Three spinless fermions in a triple well, in one dimension

Three spinless fermions (ħ = m = 1) move in the continuum on the whole line, in the potential v(x) = −4/cosh²(x + 2.5) − 5/cosh²(x) − 4/cosh²(x − 2.5). They have the Rydberg-dressed repulsion w(r) = 1/[1 + r⁶]. E is the lowest level, and E′ the second level.

Bounds, including those on v and orbital energies, are rounded outwards (lower ones down, upper ones up). Gaps come from the printed numbers.

Cutting the line at ±8 with Neumann conditions can only lower E, and v ≥ −0.001 outside. With one, two or three particles out there, their repulsion dropped and the rest bounded as below, the energy is at least −7.039 − 0.001 = −7.040, −3.996 − 2 × 0.001 = −3.998 or −3 × 0.001 = −0.003. So a lower bound for |x| < 8 holds on the whole line, up to −7.040.

Inside the cuts, orbitals 1 to 5 have energies of at least −3.9953, −3.1005, −3.0184, −2.0397, −1.2910. Dropping w gives E ≥ −3.9953 − 3.1005 − 3.0184 = −10.1142.

A preliminary trial state gives E ≤ −10. Bazley's inequality w ≥ P[P(w + c)⁻¹P]⁻¹P − c holds for any projection P and shift c > 0. If P keeps the orbital products with energy under the cutoff −10 + 3c, all others stay at or above −10, and a finite matrix gives the bound. Projected singly, the pairs in the orbitals (1,2,3), even or odd under exchange, would trade means for harmonic means:
pair | number | ⟨w⟩ | 1/⟨1/(w + 0.2)⟩ − 0.2
(1,2) odd | 1 | 0.102 − 0.033 ≈ 0.069 | 0.029
(1,3) odd | 1 | 0.081 − 0.033 ≈ 0.048 | 0.023
(2,3) odd | 1 | 0.372 − 0.362 ≈ 0.010 | 0.004
First order is about −10.1142 + 0.069 + 0.048 + 0.010 ≈ −9.987. The cutoff −9.4 keeps one state and gives −10.058. The best trial state's main configurations in the first eight orbitals have these uncertified weights.
orbitals | energy | in that matrix's lowest state | in the best trial state
(1,2,3) | −3.9953 − 3.1005 − 3.0184 = −10.1142 | 1.0000 | 0.9896
(1,3,4) | −3.9953 − 3.0184 − 2.0397 = −9.0534 | left out | 0.0085
(1,2,5) | −3.9953 − 3.1005 − 1.2910 = −8.3868 | left out | 0.0008
(3,4,5) | −3.0184 − 2.0397 − 1.2910 = −6.3491 | left out | 0.0003
all others | – | under 0.0005 | 0.0008

Rayleigh–Ritz with walls at ±8 gives upper bounds, and gaps are relative to w's effect, 0.108.
c | cutoff | Neumann states | lower | upper | gap | time
0.2 | −9.4 | 1 | −10.058 | −9.986 | 67% | 30 ms
0.5 | −8.5 | 3 | −10.036 | −9.999 | 34% | 20 ms
1 | −7 | 13 | −10.018 | −10.001 | 16% | 30 ms
2 | −4 | 88 | −10.0088 | −10.0051 | 3.4% | 40 ms
3 | −1 | 275 | −10.00679 | −10.00597 | 0.76% | 70 ms
5 | 5 | 984 | −10.00628 | −10.00615 | 0.12% | 0.44 s
So −10.00628 ≤ E ≤ −10.00615. Removing particles in turn leaves two particles in [−7.03890, −7.03888], costing 2.96725 to 2.96740, then one particle in [−3.99524, −3.99523], costing 3.04364 to 3.04367.

The same method encloses the other states.
state | bound without w (inside the cuts) | main orbitals and weight | lower | upper | minus E
second level | −9.1355 | (1,2,4), 95% | −8.71877 | −8.71827 | [1.28738, 1.28801]
third level | −9.0534 | (1,3,4), 94% | −8.62352 | −8.62298 | [1.38263, 1.38330]

Other repulsions give:
w | E | E′ − E
0.1/[1 + r⁶] | [−10.10148, −10.10146] | [1.01353, 1.01362]
0.25/[1 + r⁶] | [−10.08367, −10.08358] | [1.06425, 1.06465]
0.5/[1 + r⁶] | [−10.05602, −10.05574] | [1.14414, 1.14552]
1.5/[1 + r⁶] | [−9.9637, −9.9622] | [1.4009, 1.4068]